Exactly solvable pieces for the spin-1/2 Heisenberg model on the martini lattice with centred triangles, J = (2/3, 1, 1/2)

Spins 1/2 sit on the infinite martini lattice with centred triangles. Its 2D cell has five sites (A1 to A3, B, C), and B(0,−1) is B shifted by (0,−1) cells. Each cell's nine bonds form three symmetry classes:
class 1, J₁ = 2/3: A1–A2, A1–A3, A2–A3 (making triangles)
class 2, J₂ = 1: A1–B(0,−1), A2–B, A3–B(−1,0) (making three-arm stars)
class 3, J₃ = 1/2: A1–C, A2–C, A3–C (spokes, making three-arm stars)
H = Σ J Sᵢ·Sⱼ counts each bond once, with ħ = 1. Bound the ground-state energy per site, e.

Decimal bounds are rounded outwards (lower ones down, upper ones up). Gaps and percentages come from the printed numbers.

Let cₖ be the mean of ⟨S·S⟩ over class k. The classes have 3/5, 3/5 and 3/5 bonds per site, so e = (2/5)c₁ + (3/5)c₂ + (3/10)c₃. An operator inequality on a small piece, averaged over its symmetry copies, constrains c₁, c₂ and c₃ in any state. Minimizing e under such constraints gives a lower bound. A piece's sites are numbered as listed, and a sum of spins shares its letter with its quantum number.

Single bonds allow −3/4 ≤ c₁, c₂, c₃ ≤ 1/4, so e ≥ −39/40, with the optimum c = (−3/4, −3/4, −3/4).

Stars.
(a) On the three-arm star {B, A2, A1(0,1), A3(1,0)}, K = S₂+S₃+S₄ and T = S₁+K give S₁·K = (1/2)T(T+1) − (1/2)K(K+1) − 3/8, with minimum −5/4 at (K, T) = (3/2, 1) (next −3/4 at (1/2, 0), then 1/4 at (1/2, 1)). Its three bonds of class 2 give 3c₂ ≥ −5/4, which the last optimum's −9/4 violates.
(b) The three-arm star {C, A1, A2, A3} has the levels of (a). Its three bonds of class 3 give 3c₃ ≥ −5/4, which the last optimum's −9/4 violates.
(c) On the four-arm star {A1, A2, A3, C, B(0,−1)}, K = S₂+S₃+S₄+S₅ and T = S₁+K give S₁·K = (1/2)T(T+1) − (1/2)K(K+1) − 3/8, with minimum −3/2 at (K, T) = (2, 3/2) (next −1 at (1, 1/2), then 0 at (0, 1/2)). Its bonds 1–2, 1–3 (class 1), 1–5 (class 2) and 1–4 (class 3) give 2c₁ + c₂ + c₃ ≥ −3/2, which the last optimum's −3 violates.
By (a), (b) and (c), e = (2/15)(3c₂) + (1/30)(3c₃) + (1/5)(2c₁ + c₂ + c₃) ≥ −1/6 − 1/24 − 3/10 = −61/120, now at c = (−1/3, −5/12, −5/12).

Simplices.
(d) On the triangle {A1, A2, A3}, T = S₁+S₂+S₃ gives S₁·S₂ + S₁·S₃ + S₂·S₃ = (1/2)T(T+1) − 9/8, with minimum −3/4 at T = 1/2 (next 3/4 at 3/2). Its three bonds of class 1 give 3c₁ ≥ −3/4, which the last optimum's −1 violates.
(e) The triangle {A1, A3, C} has the levels of (d). Its bonds 1–2 (class 1) and 1–3, 2–3 (class 3) give c₁ + 2c₃ ≥ −3/4, which the last optimum's −7/6 violates.
By (a), (d) and (e), e = (1/5)(3c₂) + (1/12)(3c₁) + (3/20)(c₁ + 2c₃) ≥ −1/4 − 1/16 − 9/80 = −17/40, now at c = (−1/4, −5/12, −1/4).

Complete multipartite pieces gain nothing, as c = (−1/4, −5/12, −1/4) still satisfies the one inequality kept for these pieces: 2c₁ + 2c₃ ≥ −2, from equal weights on the square {A1, A2, A3, C} (opposite corners first).

Pieces with weighted inner bonds.
(f) On the tetrahedron {C, A1, A2, A3}, K = S₂+S₃+S₄ and T = S₁+K give 3S₁·K + S₂·S₃ + S₂·S₄ + S₃·S₄ = (3/2)T(T+1) − K(K+1) − 9/4, with minimum −3 at (K, T) = (1/2, 0) and (3/2, 1) (next 0 at (1/2, 1), then 3 at (3/2, 2)). Its bonds 2–3, 2–4, 3–4 (class 1) and 1–2, 1–3, 1–4 (class 3), counted with their weights, give 3c₁ + 9c₃ ≥ −3, which the last optimum's −3 just meets.
(g) On the 5-site piece {A1, B(0,−1), A2, A3, C}, K = S₃+S₄+S₅, L = S₂+K and T = S₁+L give 3S₁·L + S₃·S₄ + S₃·S₅ + S₄·S₅ = (3/2)T(T+1) − (3/2)L(L+1) + (1/2)K(K+1) − 9/4, with minimum −15/4 at (K, L, T) = (1/2, 1, 1/2) and (3/2, 2, 3/2) (next −9/4 at (3/2, 1, 1/2)). Its bonds 1–3, 1–4, 3–4 (class 1), 1–2 (class 2) and 1–5, 3–5, 4–5 (class 3), counted with their weights, give 7c₁ + 3c₂ + 5c₃ ≥ −15/4, which the last optimum's −17/4 violates.
By (a), (f) and (g), e = (23/160)(3c₂) + (1/480)(3c₁ + 9c₃) + (9/160)(7c₁ + 3c₂ + 5c₃) ≥ −23/128 − 1/160 − 27/128 = −127/320, now at c = (−5/32, −5/12, −9/32).

Trial states give upper bounds.
Point the spins in a plane, with A1 at 0°, A2 at 60°, A3 at 210°, B at 240°, C at 210°, and turn them by 210° and 60° per cell along the two axes. Then c₁ = (1/12)cos 60° + (1/6)cos 150°, c₂ = (1/4)cos 180° and c₃ = (1/12)cos 0° + (1/6)cos 150°, so e ≤ −0.2093.
Put A3, B and C down and A1 and A2 up, reversing with each step along the first axis. Then 2 of 3, 3 of 3 and 2 of 3 bonds are antiparallel, so c = (−1/12, −1/4, −1/12) and e ≤ −5/24 < −0.2083.
On each antiparallel bond, with i up and j down, now apply exp(−2iθ SˣᵢSʸⱼ), and write s = sin θ, u = cos θ. These gates commute, and a partner of spin S shortens a site's mean spin by u^(2S). Summing 2S over a site's partners gives m = 3 (A1, A2, A3, B) and 2 (C). With g = uᵐ⁻¹, a gated bond's ⟨S·S⟩ is multiplied by gᵢgⱼ + s(gᵢ + gⱼ), and any other's by u^(2S) for each partner that its ends don't share:
  c₁ = (1/12)u² − (1/6)u⁴ − (1/3)su²
  c₂ = −(1/4)u⁴ − (1/2)su²
  c₃ = (1/12)u − (1/6)u³ − (1/6)su − (1/6)su²
At s = 0.39, c ≈ (−0.1594, −0.3451, −0.1684) and e ≤ −0.3213.
Or isolate the bond {A1, C} and the two-arm star {B, A2, A3(1,0)}, repeated in every cell. Rotation-averaged ground states make all other bonds vanish. On {B, A2, A3(1,0)}, K = S₂+S₃ and T = S₁+K give S₁·K = (1/2)T(T+1) − (1/2)K(K+1) − 3/8, with minimum −1 at (K, T) = (1, 1/2). So e ≤ (−3/8 − 1)/5 = −11/40 = −0.275.

Each row keeps the pieces above it, except in the last column. Gaps run from the exact fractions above to the −0.3213 of the gated state, relative to its magnitude.
pieces added | inequalities kept for these pieces (the strongest for each left side) | e ≥ | gap | e ≥ from these and single bonds
single bonds | 6 | −0.9750 | 203% | −0.9750
stars | 10 | −0.5084 | 58% | −0.5084
simplices | 3 | −0.4250 | 32% | −0.6250
complete multipartite pieces | 1 | −0.4250 | 32% | −0.8250
pieces with weighted inner bonds | 30 | −0.3969 | 24% | −0.5387
The last column also rests on:
  2c₁ + 2c₂ + 3c₃ ≥ −9/4, from weights 2 (1–2, 1–3, 1–4) and 1 (3–4) on the tailed triangle {A1, B(0,−1), A2, C}
  for simplices, e = (3/5)c₂ + (1/12)(3c₁) + (3/20)(c₁ + 2c₃) ≥ −9/20 − 1/16 − 9/80 = −5/8
  for complete multipartite pieces, e = (1/10)c₁ + (3/5)c₂ + (3/20)(2c₁ + 2c₃) ≥ −3/40 − 9/20 − 3/10 = −33/40
  for pieces with weighted inner bonds, e = (23/55)c₂ + (1/110)(2c₁ + 2c₂ + 3c₃) + (3/55)(7c₁ + 3c₂ + 5c₃) ≥ −69/220 − 9/440 − 9/44 = −237/440
Of the inequalities kept in all rows together, 35 aren't printed above, as no bound in the table needs them.

So −0.3969 ≤ e ≤ −0.3213. The gated state leaves slack 0.2147 in (a), 1.0062 in (f) and 0.7569 in (g). Multiplied by 23/160, 1/480 and 9/160, that is 41%, 3% and 56% of the gap of 0.0756. With e ≤ −0.3213, single bonds and the lettered inequalities force −0.250 ≤ c₁ ≤ 0.096; −0.417 ≤ c₂ ≤ −0.243; −0.366 ≤ c₃ ≤ 0.096.

Varying J₁ alone needs no new inequality. The bound is then a broken line:
J₁ | optimal c | e ≥
0 to 1/6 | (1/4, −5/12, −5/12) | −3/8 + (3/20)J₁
1/6 to 7/10 | (−5/32, −5/12, −9/32) | −107/320 − (3/32)J₁
7/10 to 2 | (−1/4, −5/12, −3/20) | −59/200 − (3/20)J₁